Lowest level of a polyomino of 18 squares with free and hard walls

· A B C · · ·
· D E F · · ·
G H I J · · ·
K L M N O P Q
· R · · · · ·

In the union of these 18 unit squares, a particle has the energy ∫|∇ψ|² + ∮αψ², so that ∂ψ/∂n + αψ = 0 on the boundary. Here α = ∞ (hard, ψ = 0) along the left of R and the right of Q; and α = 0 (free, or Neumann) on every other wall. Bound the lowest eigenvalue λ, in the continuum. Then bound the probabilities of some well-occupied squares.

Bounds, including those on probabilities, are rounded outwards (lower ones down, upper ones up). Gaps and the probabilities' ranges come from the printed bounds.

Along a straight run of squares, the energy per unit probability is at least the lowest level of an interval with the same length and end coefficients.

direction | runs | length | α at the ends | level ≥
along x | ABC, DEF | 3 | 0, 0 | 0
along x | GHIJ | 4 | 0, 0 | 0
along x | KLMNOPQ | 7 | 0, ∞ | 0.0503
along x | R | 1 | 0, ∞ | 2.4674
along y | ADHLR | 5 | 0, 0 | 0
along y | BEIM, CFJN | 4 | 0, 0 | 0
along y | GK | 2 | 0, 0 | 0
along y | O, P, Q | 1 | 0, 0 | 0

No square's two runs are cheaper than A's, so slicing gives only λ ≥ 0.

From above, try a piecewise bilinear ψ with these corner values:

 · 18 19 19 19  ·  ·  ·
 · 17 17 18 18  ·  ·  ·
10 13 15 16 16  ·  ·  ·
 8  9 11 13 13  9  5  0
 7  0  7 12 12  9  5  0
 ·  0  2  ·  ·  ·  ·  ·

Summed over A to R, ∫|∇ψ|² = (16 + 16 + 6 + 64 + 30 + 24 + 82 + 120 + 88 + 54 + 268 + 400 + 120 + 6 + 76 + 96 + 150 + 184)/6 = 300 and ∫ψ² = (11350 + 11998 + 12324 + 8680 + 9816 + 10416 + 3640 + 5244 + 6850 + 7596 + 1414 + 1834 + 4218 + 5628 + 4198 + 1812 + 300 + 268)/36 = 5977/2. So λ ≤ 600/5977 ≤ 0.1004.

Hersch's method gives each shared edge its own number p, and adds p∫ψ² over that edge to the energy on one side and −p∫ψ² on the other, which changes nothing in total. Each square then separates into intervals with these Robin coefficients at their ends (α at walls), and λ is at least the lowest square's level. The table gives each interval's two coefficients and its ground state, with rounded constants and coordinates measured within the square, and adds up the exact levels, each rounded down.

square | x ends: ground state | y ends: ground state | level ≥
A | (0, 0): 1 | (0.06, 0): cos(0.243(1−y)) | 0.0588
B | (0, 0): 1 | (0.06, 0): cos(0.243(1−y)) | 0.0588
C | (0, 0): 1 | (0.06, 0): cos(0.243(1−y)) | 0.0588
D | (0, −0.02): cosh(0.142x) | (0.15, −0.06): cos(0.280y − 0.49) | −0.0202 + 0.0786 = 0.0584
E | (0.02, −0.01): cos(0.0988x − 0.20) | (0.12, −0.06): cos(0.228y − 0.49) | 0.0097 + 0.0517 = 0.0614
F | (0.01, 0): cos(0.0998(1−x)) | (0.12, −0.06): cos(0.228y − 0.49) | 0.0099 + 0.0517 = 0.0616
G | (0, −0.09): cosh(0.305x) | (0.17, 0): cos(0.401(1−y)) | −0.0928 + 0.1607 = 0.0679
H | (0.09, −0.03): cos(0.237x − 0.36) | (0.18, −0.15): sin(0.0545y + 0.29) | 0.0561 + 0.0029 = 0.0590
I | (0.03, −0.02): cos(0.0968x − 0.30) | (0.2, −0.12): cos(0.234y − 0.71) | 0.0093 + 0.0545 = 0.0638
J | (0.02, 0): cos(0.141(1−x)) | (0.19, −0.12): cos(0.215y − 0.72) | 0.0198 + 0.0461 = 0.0659
K | (0, 0.26): cos(0.489x) | (0, −0.17): cosh(0.424y) | 0.2389 − 0.1801 = 0.0588
L | (−0.26, −0.33): cosh(0.788x − 0.34) | (1.41, −0.18): sin(0.826y + 0.53) | −0.6217 + 0.6826 = 0.0609
M | (0.33, −0.02): cos(0.524x − 0.56) | (0, −0.2): cosh(0.463y) | 0.2745 − 0.2141 = 0.0604
N | (0.02, 0.27): cos(0.519x − 0.039) | (0, −0.19): cosh(0.450y) | 0.2689 − 0.2027 = 0.0662
O | (−0.27, 0.46): sin(0.249(1−x) + 0.50) | (0, 0): 1 | 0.0618
P | (−0.46, 0.98): sin(0.243(1−x) + 0.24) | (0, 0): 1 | 0.0589
Q | (−0.98, ∞): sin(0.244(1−x)) | (0, 0): 1 | 0.0597
R | (∞, 0): sin(πx/2) | (0, −1.41): cosh(1.54y) | 2.4674 − 2.3857 = 0.0817

Hence λ ≥ 0.0584, set by D. Subdividing tightens this. Each row below uses the optimal p on its grid for the lower bound, and Rayleigh–Ritz with piecewise biquadratic functions for the upper one. Graded parts grow as 1:3:5:… from both ends.

parts per side | numbers p | functions | lower | upper | gap/upper | time
1 | 24 | 91 | 0.0613 | 0.0866 | 29% | 10 ms
2 equal | 120 | 327 | 0.0666 | 0.0833 | 20% | 20 ms
4 graded | 528 | 1231 | 0.0726 | 0.0801 | 9.4% | 60 ms
8 graded | 2208 | 4767 | 0.0757 | 0.0789 | 4.1% | 0.2 s
16 graded | 9024 | 18751 | 0.0770 | 0.0784 | 1.8% | 1.4 s

Add a potential ±v where the ground state has probability P. As a trial state it gives λ(±v) ≤ λ ± vP, so with λ ≤ 0.0784, Hersch's lower bounds on λ(+v) and λ(−v) confine P.

place | v | λ(+v) ≥ | λ(−v) ≥ | proved range of P | best trial state
C | 0.2 | 0.0953 | 0.0535 | 8.4% to 12.5% | 10.5%
B | 0.2 | 0.0956 | 0.0549 | 8.6% to 11.8% | 10.2%
A | 0.2 | 0.0945 | 0.0546 | 8.0% to 11.9% | 10.0%
F | 0.2 | 0.0937 | 0.0574 | 7.6% to 10.5% | 9.1%